Lowest subband of a rectangular wire with 250 meV barriers

In this cross-section the outer rectangles reach to infinity. The inner column is 6 nm wide, and the inner row is 6 nm high.

 1   2   3
 4  [5]  6
 7   8   9

Brackets mark the well material, with V = 0 and effective mass m = 0.045. Elsewhere V = 250 meV and m = 0.08. Bound the lowest level E of −∇·c∇ + V in the plane, where c = (38.1/m) meV·nm². Where is the coarse lower bound's slack?

Bounds are rounded outwards (lower ones down, upper ones up). Gaps come from the printed bounds.

In meV and nm, c = 846.7 in the well and 476.3 outside. Motion along any one column or row costs at least that line's one-dimensional lowest level ε.

line | well widths | ε ≥
column 1, 4, 7 | no well | 250
column 2, 5, 8 | 6 nm | 71.3
column 3, 6, 9 | no well | 250
row 1, 2, 3 | no well | 250
row 4, 5, 6 | 6 nm | 71.3
row 7, 8, 9 | no well | 250

With ε as the potential along the other axis, and the smaller c throughout, the adiabatic bound is E ≥ 123.9 by columns and 123.9 by rows. Hard walls around a 6×6 nm rectangle give E ≤ 846.7×π²/18 ≤ 464.3, too high to show binding.

Hersch's method gives each shared border its own number p, and adds p∫ψ² over that border to the energy on one side and −p∫ψ² on the other, which changes nothing in total. Each rectangle then separates into intervals with these Robin coefficients at their ends (c∂ψ/∂n + pψ = 0), and E is at least the lowest rectangle's level. The table gives each interval's two coefficients and its ground state, with rounded constants and coordinates measured within the rectangle, and adds up the exact levels, each rounded down.

rectangle | x ends: ground state | y ends: ground state | level ≥
1 | (open, −165.1): exp(0.347x) | (−165.1, open): exp(−0.347y) | 250 − 57.3 − 57.3 = 135.4
2 | (165.1, 165.1): cos(0.291x − 0.87) | (−271.6, open): exp(−0.570y) | 250 + 40.2 − 154.9 = 135.3
3 | (−165.1, open): exp(−0.347x) | (−165.1, open): exp(−0.347y) | 250 − 57.3 − 57.3 = 135.4
4 | (open, −271.6): exp(0.570x) | (165.1, 165.1): cos(0.291y − 0.87) | 250 − 154.9 + 40.2 = 135.3
5 | (271.6, 271.6): cos(0.283x − 0.85) | (271.6, 271.6): cos(0.283y − 0.85) | 67.6 + 67.6 = 135.2
6 | (−271.6, open): exp(−0.570x) | (165.1, 165.1): cos(0.291y − 0.87) | 250 − 154.9 + 40.2 = 135.3
7 | (open, −165.1): exp(0.347x) | (open, −165.1): exp(0.347y) | 250 − 57.3 − 57.3 = 135.4
8 | (165.1, 165.1): cos(0.291x − 0.87) | (open, −271.6): exp(0.570y) | 250 + 40.2 − 154.9 = 135.3
9 | (−165.1, open): exp(−0.347x) | (open, −165.1): exp(0.347y) | 250 − 57.3 − 57.3 = 135.4

Hence E ≥ 135.2, set by rectangle 5. Subdividing tightens this. Each row below uses the optimal p on its grid for the lower bound, and Rayleigh–Ritz with piecewise biquadratic functions for the upper one. Those end in exponential tails.

parts per inner side | per open side | numbers p | lower | upper | gap/upper | time
1 | 1 | 12 | 135.4 | 136.8 | 1.0% | 8 ms
2 | 2 | 60 | 135.60 | 135.94 | 0.25% | 20 ms
4 | 4 | 264 | 135.68 | 135.81 | 0.096% | 40 ms
8 | 8 | 1104 | 135.731 | 135.764 | 0.024% | 0.1 s
16 | 17 | 4900 | 135.7471 | 135.7561 | 0.0066% | 0.8 s

Against 135.7561, the adiabatic 123.9 is 8.7% too low, Hersch's 135.2 is 0.41% too low, and the hard-wall value is 3.42 times as high.

With undivided rectangles, the best p makes all 9 levels equal, and their Lagrange multipliers act as probabilities. On the best trial state the 9 inequalities have a total slack of 135.7561 − 135.4 ≈ 0.36. The shares, uncertified, are:

rectangle | multiplier | trial probability | slack
5 | 73.3% | 73.5% | 4.4%
2, 4, 6, 8 (each) | 5.9% | 6.0% | 4.3%
1, 3, 7, 9 (each) | 0.8% | 0.6% | 19.6%
sum as rounded | 100.1% | 99.9% | 100.0%